Classical Heisenberg spins on the pyrochlore lattice, with J₁, J₂, J₃′ and J₄

The infinite pyrochlore lattice has sites (0,0,0), (1,1,0), (1,0,1), (0,1,1), repeated with periods (2,2,0), (2,0,2) and (0,2,2), with metric R² = x² + y² + z². Each site has a classical unit vector S in three dimensions, and H = Σ J Sᵢ·Sⱼ, counting each pair once, with couplings labelled by symmetry class.

class | R² | example | pairs per site
1 | 2 | (0,0,0) to (1,1,0) | 3
2 | 6 | (0,0,0) to (2,−1,1) | 6
3′ | 8 | (0,0,0) to (2,2,0), a site at its midpoint | 3
4 | 10 | (0,0,0) to (−3,1,0) | 6

Bound the ground-state energy per site, E₀, for (J₁, J₂, J₃′, J₄) = (4, 1, 4, −1), (−5, 5, 3, 3), (−5, 5, 2, −5) and (8, 5, 2, −4).

Decimal bounds are rounded outwards (lower ones down, upper ones up). Gaps come from the printed bounds.

The Luttinger–Tisza method relaxes |S| = 1 on every site to ⟨|S|²⟩ = 1 on average. The energy is then a quadratic form in Fourier modes, so E₀ ≥ min λ(k), where λ is the lowest eigenvalue of Λ = ½ Σ J e^(ik·r), summed over the separations r from one sublattice to another. Here k·r = ux + vy + wz, and the sublattices are those of (0,0,0), (0,1,1), (1,0,1) and (1,1,0). The nonzero upper entries are
Λ₁₁ = J₃′(cos(2u+2v) + cos(2u+2w) + cos(2v+2w))
Λ₁₂ = J₁ cos(v+w) + J₂(cos(2u+v−w) + cos(2u−v+w)) + J₄(cos(3v−w) + cos(v−3w))
Λ₁₃ = J₁ cos(u+w) + J₂(cos(u+2v−w) + cos(u−2v−w)) + J₄(cos(3u−w) + cos(u−3w))
Λ₁₄ = J₁ cos(u+v) + J₂(cos(u−v+2w) + cos(u−v−2w)) + J₄(cos(3u−v) + cos(u−3v))
Λ₂₂ = J₃′(cos(2u−2w) + cos(2u−2v) + cos(2v+2w))
Λ₂₃ = J₁ cos(u−v) + J₂(cos(u+v+2w) + cos(u+v−2w)) + J₄(cos(3u+v) + cos(u+3v))
Λ₂₄ = J₁ cos(u−w) + J₂(cos(u+2v+w) + cos(u−2v+w)) + J₄(cos(3u+w) + cos(u+3w))
Λ₃₃ = J₃′(cos(2u+2w) + cos(2u−2v) + cos(2v−2w))
Λ₃₄ = J₁ cos(v−w) + J₂(cos(2u+v+w) + cos(2u−v−w)) + J₄(cos(3v+w) + cos(v+3w))
Λ₄₄ = J₃′(cos(2u+2v) + cos(2u−2w) + cos(2v−2w))

Symmetric points of the zone, with some exact eigenvalues, are:
k₁ = (0°, 0°, 0°): 3J₃′ − J₁ − 2J₂ − 2J₄ (×3), 3J₁ + 6J₂ + 3J₃′ + 6J₄
k₂ = (90°, 0°, 0°): 2J₂ − J₁ − J₃′ − 2J₄ (×2), J₁ − 2J₂ − J₃′ + 2J₄ (×2)
k₃ = (90°, 45°, 0°): J₁ − 2J₂ − J₃′ (×2), 2J₂ − J₁ − J₃′ (×2)
k₄ = (45°, 45°, 45°): −3J₃′, 2J₁ + J₃′ − 4J₄, J₃′ + 2J₄ − J₁ (×2)

For (4, 1, 4, −1), in terms of each class's mean C = ⟨Sᵢ·Sⱼ⟩, the energy per site is E = 12C₁ + 6C₂ + 12C₃′ − 6C₄ ≥ −36. A squared sum of the spins a, b, c, … of a cluster is never negative, and averaging it over the cluster's symmetry images constrains these means. Brackets give the classes of its pairs. Elaborate squares can do better than simple ones, but are listed only where they match the best bound from λ.
On the 5-site cluster a (3,−1,0), b (0,0,0), c (1,1,0), d (2,2,0), e (2,0,2) [bc, cd in class 1; ae, ce in 2; ac, de in a further class 3, with R² = 8; bd, be in 3′; ab, ad in 4], ⟨|2b + c + d + e − a|²⟩ = 8 + 6C₁ + 8C₃′ − 6C₄, so L₁ = 4 + 3C₁ + 4C₃′ − 3C₄ ≥ 0.
On the octahedron a (2,1,−1), b (1,2,−1), c (0,0,0), d (2,2,0), e (1,0,1), f (0,1,1) [ab, ad, bd, ce, cf, ef in 1; ac, ae, bc, bf, de, df in 2; af, be, cd in 3′], ⟨|a + b + c + d + e + f|²⟩ = 6 + 12C₁ + 12C₂ + 6C₃′, so L₂ = 1 + 2C₁ + 2C₂ + C₃′ ≥ 0. So E + 12 = 2L₁ + 3L₂ + (1 + C₃′) ≥ 0.
In floating point, λ = 8, −4, −6, −12 at the symmetric points. The least found is −12, at k₄.
Coplanar spins at azimuth k·r + φ on the site at r (one φ for each sublattice), with k = (0°, 0°, 70.5°), φ = (0°, 180°, 180°, 0°), all at polar angle 90° (as whenever none is given), have C = (0.110795, −0.481587, −0.184764, 0.506278) and E ≤ −6.8148. Coplanar spins, optimized in the 32-site cell with periods (4,4,0), (4,0,4), (0,4,4) (directions not listed), have C = (0, 0, −1, 0) and E = −12. So E₀ = −12. Relative to the size of the upper bound, the gaps were 200% (bonds) and 0 (squares). The lower bound used only ⟨|S|²⟩ = 1, so it holds for every mode. The uniform mode has eigenvalue 24, so at magnetization M, E ≥ −12 + 36M², and a field h ≥ 72, which adds −hM, saturates the spins.

For (−5, 5, 3, 3), E = −15C₁ + 30C₂ + 9C₃′ + 18C₄ ≥ −72.
On the tetrahedron a (3,0,−1), b (0,0,0), c (2,2,0), d (2,−1,1) [ac, ad, bd in 2; bc in 3′; ab, cd in 4], ⟨|a + b + c + d|²⟩ = 4 + 6C₂ + 2C₃′ + 4C₄, so L₃ = 2 + 3C₂ + C₃′ + 2C₄ ≥ 0.
On the tetrahedron a (3,−1,0), b (2,2,0), c (1,0,1), d (4,1,1) [ac, ad, bc, bd in 2; ab, cd in 4], ⟨|a + b + c + d|²⟩ = 4 + 8C₂ + 4C₄, so L₄ = 1 + 2C₂ + C₄ ≥ 0.
On a (2,0,−2), b (3,−1,0), c (0,0,0), d (1,1,0), e (2,2,0), f (1,0,1) [cd, cf, de, df in 1; ab, ad, bf, ef in 2; ac, bd in 3; ae, ce in 3′; af, bc, be in 4], ⟨|a + b + c − d + e + f|²⟩ = 6 − 4C₁ + 4C₂ + 4C₃′ + 6C₄, so L₅ = 3 − 2C₁ + 2C₂ + 2C₃′ + 3C₄ ≥ 0.
On a (2,1,−1), b (0,0,0), c (1,1,0), d (2,2,0), e (1,0,1) [ac, ad, bc, be, cd, ce in 1; ab, ae, de in 2; bd in 3′], ⟨|a + b − 2c + d + e|²⟩ = 8 − 12C₁ + 6C₂ + 2C₃′, so L₆ = 4 − 6C₁ + 3C₂ + C₃′ ≥ 0. So E + 126/5 = 3L₃ + (57/10)L₄ + (21/10)L₅ + (9/5)L₆ ≥ 0.
Here λ = −2, −12, −18, −19 at the symmetric points. The least found is −20.0896, at k = (63.1°, 63.1°, 2.7°). A grid of N steps along each reciprocal period misses at most B(2π/N)²/8, where B sums bounds on Λ's second derivatives in those phases. With B = 363/4, the grids N = 8, 64, 8192 (refined only where needed, in interval arithmetic) have the least λ = −19.7979, −20.0892, −20.0896, and so prove E₀ ≥ −26.8, −20.20, −20.0897, in 30 s. The eigenvector there would need |S|² = (0.330, 1.567, 1.567, 0.536) on the sublattices.
Coplanar spins with k = (39.3°, 140.7°, −39.3°), φ = (0°, 0°, 0°, 180°) have C = (0.401171, −0.079294, 0.039068, −0.559760) and E ≤ −18.1204. Noncoplanar spins, optimized in the 32-site cell with periods (4,4,0), (4,0,4), (0,4,4) (directions not listed), have C = (0.658248, 0, 0.333333, −0.658248) and E ≤ −18.7221. So −20.0897 ≤ E₀ ≤ −18.7221. The gaps were 285% (bonds), 35% (squares) and 7.3% (Luttinger–Tisza).

For (−5, 5, 2, −5), E = −15C₁ + 30C₂ + 6C₃′ − 30C₄ ≥ −81.
On the tetrahedron a (−1,−1,0), b (0,0,0), c (2,−1,1), d (1,0,1) [ab, bd, cd in 1; ad, bc in 2; ac in 4], ⟨|a − b − c + d|²⟩ = 4 − 6C₁ + 4C₂ − 2C₄, so L₇ = 2 − 3C₁ + 2C₂ − C₄ ≥ 0.
On (2,2,0), (1,0,1), (3,1,2) [all pairs in class 2], ⟨|a + b + c|²⟩ = 3 + 6C₂, so L₈ = 1 + 2C₂ ≥ 0.
On a (2,1,−1), b (3,−1,0), c (0,0,0), d (2,2,0), e (1,0,1) [ad, ce in 1; ab, ac, ae, be, de in 2; cd in 3′; bc, bd in 4], ⟨|a + 2b − c − d + e|²⟩ = 8 − 4C₁ + 6C₂ + 2C₃′ − 8C₄, so L₉ = 4 − 2C₁ + 3C₂ + C₃′ − 4C₄ ≥ 0.
On the tetrahedron a (0,0,0), b (−3,1,0), c (−3,0,1), d (0,1,1) [ad, bc in 1; ab, ac, bd, cd in 4], ⟨|a − b − c + d|²⟩ = 4 + 4C₁ − 8C₄, so L₁₀ = 1 + C₁ − 2C₄ ≥ 0. So E + 237/7 = (12/7)L₇ + (30/7)L₈ + 6L₉ + (15/7)L₁₀ ≥ 0.
Here λ = −9, −27, −17, −6 at the symmetric points. The least found is −32.4222, at k = (71.4°, 0°, 0°). With B = 459/4, the grids N = 8, 64, 8192 have the least λ = −32.1383, −32.3994, −32.4222, and so prove E₀ ≥ −41.0, −32.54, −32.4223, in 1 s.
Coplanar spins with k = (71.4°, 0°, 0°), φ = (0°, 0°, 180°, 180°) have C = (0.12069, −0.47815, −0.19769, 0.50271) and E ≤ −32.4222. So −32.4223 ≤ E₀ ≤ −32.4222. The gaps were 150% (bonds), 4.4% (squares) and 0.00031% (Luttinger–Tisza, all from the grid and rounding).

For (8, 5, 2, −4), E = 24C₁ + 30C₂ + 6C₃′ − 24C₄ ≥ −84. Better, E + 27 = 6L₂ + 9L₈ + 12L₁₀ ≥ 0.
Here λ = −4, −12, −4, −14 at the symmetric points. The least found is −27, at k = (60°, 0°, 0°).
Coplanar spins with k = (60°, 0°, 0°), φ = (0°, 0°, 180°, 180°) have C = (0, −1/2, 0, 1/2) and E = −27. So E₀ = −27. The gaps were 211% (bonds) and 0 (squares).